Landau levels with both Rashba and Dresselhaus coupling

An electron in the continuum plane has H = ½π² + 0.2(σ_xπ_y − σ_yπ_x) + 0.8(σ_xπ_x − σ_yπ_y) − 0.2σ_z, with π = p + (−y, x) for a field B = 2, Pauli matrices σ and ħ = m = e = 1. With n the Landau index, the parity (−1)ⁿσ_z is conserved. Enclose E, the third Landau level of parity +1.

Bounds, including intermediate ones, are rounded outwards (lower ones down, upper ones up). Relative gaps and percentages come from the printed numbers.

The state (n, σ_z) has energy 2(n + ½) − 0.2σ_z. The Rashba term joins (n, ↑) to (n + 1, ↓), with the squared element 2·2·0.2²(n + 1) = 0.16(n + 1). The Dresselhaus term joins (n, ↓) to (n + 1, ↑), with 2.56(n + 1). The sector is a chain with energies aᵢ and bonds bᵢ from i to i + 1:
i | n, spin | aᵢ | bᵢ²
0 | 0, ↑ | 0.8 | 0.16
1 | 1, ↓ | 3.2 | 5.12
2 | 2, ↑ | 4.8 | 0.48
3 | 3, ↓ | 7.2 | 10.24
4 | 4, ↑ | 8.8 | 0.8
5 | 5, ↓ | 11.2 | 15.36
6 | 6, ↑ | 12.8 | 1.12
7 | 7, ↓ | 15.2 | 20.48
8 | 8, ↑ | 16.8 | 1.44
9 | 9, ↓ | 19.2 | 25.6

Cutting the chain gives upper bounds. For lower bounds, Cauchy–Schwarz trades each bond b of the tail for shifts −w and −b²/w of its two sites. If the tail then stays above ε, there are at most as many levels below ε as negative pivots dᵢ = aᵢ − ε − bᵢ²/dᵢ₊₁.

Keep 4 sites, with w alternating between 2.6 and 0.2 from b₃ on. Site 4 becomes 8.8 − 0.2 − 10.24/2.6 ≥ 4.6, and site 5 becomes 11.2 − 2.6 − 0.8/0.2 ≥ 4.6. Every two sites these rise by 2.0 and 2.4. At ε = 4.4:
  d₃ = 2.8 − 2.6 ≈ 0.200
  d₂ = 0.4 − 0.48/0.200 ≈ −2.00
  d₁ = −1.2 + 5.12/2.00 ≈ 1.36
  d₀ = −3.6 − 0.16/1.36 ≈ −3.7
With two negative pivots, E ≥ 4.4. The plain cut at ε = 6.2 has
  d₃ = 1
  d₂ = −1.4 − 0.48/1.00 ≈ −1.88
  d₁ = −3 + 5.12/1.88 ≈ −0.277
  d₀ = −5.4 + 0.16/0.277 ≈ −4.8
With three negative pivots, E ≤ 6.2.

Keep 8 sites, with w alternating between 1.7 and 0.12 from b₇ on. Site 8 becomes 16.8 − 0.12 − 20.48/1.7 ≥ 4.632941, and site 9 becomes 19.2 − 1.7 − 1.44/0.12 ≥ 5.500000. Every two sites these rise by 0.99 and 1.3. At ε = 4.564900:
  d₇ = 10.6351 − 1.7 ≈ 8.9351
  d₆ = 8.2351 − 1.12/8.9351 ≈ 8.10975165
  d₅ = 6.6351 − 15.36/8.10975165 ≈ 4.74108392
  d₄ = 4.2351 − 0.8/4.74108392 ≈ 4.066362215
  d₃ = 2.6351 − 10.24/4.066362215 ≈ 0.1168786861
  d₂ = 0.2351 − 0.48/0.1168786861 ≈ −3.8717223
  d₁ = −1.3649 + 5.12/3.8717223 ≈ −0.0424911
  d₀ = −3.7649 + 0.16/0.0424911 ≈ 0.00059
With two negative pivots, E ≥ 4.564900. The plain cut at ε = 4.564959 has
  d₇ = 10.635041
  d₆ = 8.235041 − 1.12/10.635 ≈ 8.12973
  d₅ = 6.635041 − 15.36/8.12973 ≈ 4.74568
  d₄ = 4.235041 − 0.8/4.74568 ≈ 4.0664666
  d₃ = 2.635041 − 10.24/4.0664666 ≈ 0.116884328
  d₂ = 0.235041 − 0.48/0.116884328 ≈ −3.8715831
  d₁ = −1.364959 + 5.12/3.8715831 ≈ −0.04250256
  d₀ = −3.764959 + 0.16/0.04250256 ≈ −0.00048
With three negative pivots, E ≤ 4.564959.

In exact arithmetic, with gaps relative to the cyclotron energy 2:
sites | first w | lower | upper | relative gap | seconds
3 | 0.82 | 4.0 | 6.5 | 1.3 | 0.03
4 | 2.6 | 4.4 | 6.2 | 0.90 | 0.03
5 | 0.18 | 4.560 | 4.625 | 0.033 | 0.03
6 | 1.9 | 4.564 | 4.582 | 0.0090 | 0.03
8 | 1.7 | 4.564900 | 4.564959 | 3.0e-5 | 0.03
10 | 1.6 | 4.564900762 | 4.564900832 | 3.5e-8 | 0.04

The eigenstate's weights on sites 0 to 7 are about 5.3e-4, 0.0474, 0.0162, 0.5684, 0.3520, 0.0125, 0.0029 and 4.1e-5 (uncertified). They give ⟨σ_z⟩ ≈ −0.257. Second-order perturbation theory from site 2 gives 4.8 + 5.12/1.6 − 0.48/2.4 ≈ 7.800, which is above the best upper bound by 162% of 2.

The first three levels of each parity:
parity | level | lower | upper
+1 | 1 | 0.67286 | 0.67287
+1 | 2 | 1.67787 | 1.67788
+1 | 3 | 4.56490 | 4.56491
−1 | 1 | 0.18769 | 0.18770
−1 | 2 | 2.91665 | 2.91666
−1 | 3 | 3.93515 | 3.93516
The ground level has parity −1, and the first gap lies between 0.48516 and 0.48518, against 0.4 without spin–orbit coupling.